Hydrogen in a hard sphere with a square-planar field and a tetrahedral field

In atomic units and without spin, H = ½p² − 1/r + 0.0001(x⁴ − 6x²y² + y⁴) + 0.006(x²z − y²z) in the continuum ball r < 6, with ψ = 0 at its wall. Enclose E, the lowest level with L_z ≡ 0 mod 2 and odd parity in y. Levels are counted within that sector.

Bounds are rounded outwards (lower ones and floors down, upper ones up). Gaps come from the printed numbers.

Split off U = 0.0001(x⁴ − 6x²y² + y⁴) + 0.006(x²z − y²z), which is at least −0.1296 − 0.49896 = −0.62856 in the ball. The rest separates, and local energies bound its first levels:
level | orbital (m) | at least | with U = −0.62856
1 | 3d (2) | 0.1803 | −0.4483
2 | 4f (2) | 0.4215 | −0.2071
3 | 5g (2) | 0.6875 | 0.0589
4 | 5g (4) | 0.6875 | 0.0589
5 | 4d (2) | 0.8020 | 0.1734
6 | 6h (2) | 0.9829 | 0.3543
7 | 6h (4) | 0.9829 | 0.3543
8 | 5f (2) | 1.1933 | 0.5647

Try f = r²(6 − r)Y(2, 2), where Y(ℓ, m) are normalized spherical harmonics with Condon–Shortley signs, taken real and going as sin mφ.
  (x⁴ − 6x²y² + y⁴)Y(2, 2) = r⁴[−(8/21)Y(2, 2) + (16√3/231)Y(4, 2) + (4√10010/1001)Y(6, 6) − (0.017970)Y(6, 2)], and ⟨r⁴⟩ = 54432/143.
  (x²z − y²z)Y(2, 2) = r³[(2√231/231)Y(5, 4)], and ⟨r³⟩ = 4536/55.
With ⟨½p²⟩ = 1/2 and ⟨1/r⟩ = 1/4, ⟨H⟩ ≈ 0.5 − 0.25 − 0.014501, so E ≤ 0.2355, and the variance is 0.1213. Temple's bound E ≥ ⟨H⟩ − variance/(ρ − ⟨H⟩) needs a floor ρ under level 2 but above ⟨H⟩, and −0.2071 is too low.

To raise it, replace U by sU − 0.62856(1 − s), so that every level rises with s. A floor ρ for one level then stays valid at larger s. There, each negative root of (H − ρ)v = μ(H − ρ)²v in a basis gives a floor ρ + 1/μ for one of the levels below (Lehmann). With 308 polynomials, and each s chosen beforehand from their Ritz values:
s | floor used | new floors, from level 1 | seconds, given the matrices
0.3 | 0.5647 for level 8 | −0.2629, −0.0220, 0.2443, 0.2475, 0.3577, 0.5400, 0.5428 | 0.03
0.55 | 0.5400 for level 6 | −0.1089, 0.1304, 0.3975, 0.4046, 0.5096 | 0.03
0.7 | 0.5096 for level 5 | −0.0168, 0.2210, 0.4888, 0.4989 | 0.03
1 | 0.4888 for level 3 | 0.1669, 0.4007 | 0.03
With ρ = 0.4007 as the floor for level 2, the single function f gives about 0.23550 − 0.1213/0.1652, so E ≥ −0.50. Four orthogonal functions, each normalized, do better:
function | row of H | row of H² | coefficient
r²(6 − r)Y(2, 2) | 0.23550, 0.23225, 0.07328, 0 | 0.176799, 0.581491, 0.129760, 0.079623 | 100
r²(6 − r)(r − 21/5)Y(2, 2) | 0.23225, 1.01896, 0.05966, 0.05020 | 0.581491, 2.420719, 0.215448, 0.313910 | −23
r⁵(6 − r)Y(5, 4) | 0.07328, 0.05966, 1.25000, 0.71524 | 0.129760, 0.215448, 2.948327, 6.160921 | −7
r⁵(6 − r)(r − 39/8)Y(5, 4) | 0, 0.05020, 0.71524, 2.96652 | 0.079623, 0.313910, 6.160921, 20.953736 | 2
That mixture has ⟨H⟩ ≈ 1790.76932/10582 ≈ 0.16923, ⟨H²⟩ ≈ 320.148666/10582 ≈ 0.030254 and variance 0.00162, so 0.1622 ≤ E ≤ 0.1693.

Lehmann's lower bound is Temple's for the best mixture. Here it and Ritz's upper bound use polynomials in r, x, y and z that vanish at the wall, and Δ ≈ 0.234 is the distance to level 2.
degree | functions | Lehmann from 0.4007 | Ritz | gap/Δ | seconds, given the matrices
3 | 1 | −0.50 | 0.24 | 3.2 | 0.003
4 | 3 | 0.149 | 0.172 | 0.098 | 0.002
5 | 7 | 0.156 | 0.171 | 0.064 | 0.003
6 | 13 | 0.1595 | 0.1681 | 0.037 | 0.003
7 | 22 | 0.16639 | 0.16702 | 0.0027 | 0.003
9 | 50 | 0.166878 | 0.166970 | 3.9e-4 | 0.005
11 | 95 | 0.16696292 | 0.16696376 | 3.6e-6 | 0.008
13 | 161 | 0.166963668 | 0.166963720 | 2.2e-7 | 0.02
The first floor, −0.2071, is below E itself.

The best function has ⟨x⁴ − 6x²y² + y⁴⟩ ≈ −98.8 (f has −145) and ⟨x²z − y²z⟩ ≈ −1.24 (f has 0), and its largest weights are 0.9954 on Y(2, 2), 0.0045 on Y(5, 4), 6.2e-5 on Y(6, 6), 7.7e-6 on Y(8, 6) and 5.6e-6 on Y(4, 2) (uncertified).

Scaling the applied fields:
factor | steps in s | level 2's floor before | after | lower | upper
0.1 | 1 | 0.3586 | 0.4206 | 0.179357 | 0.179358
0.3 | 1 | 0.2329 | 0.4179 | 0.177152 | 0.177153
0.7 | 3 | −0.0185 | 0.4096 | 0.171803 | 0.171804
1 | 4 | −0.2071 | 0.4007 | 0.166963 | 0.166964
1.3 | 6 | −0.3957 | 0.3897 | 0.161399 | 0.161400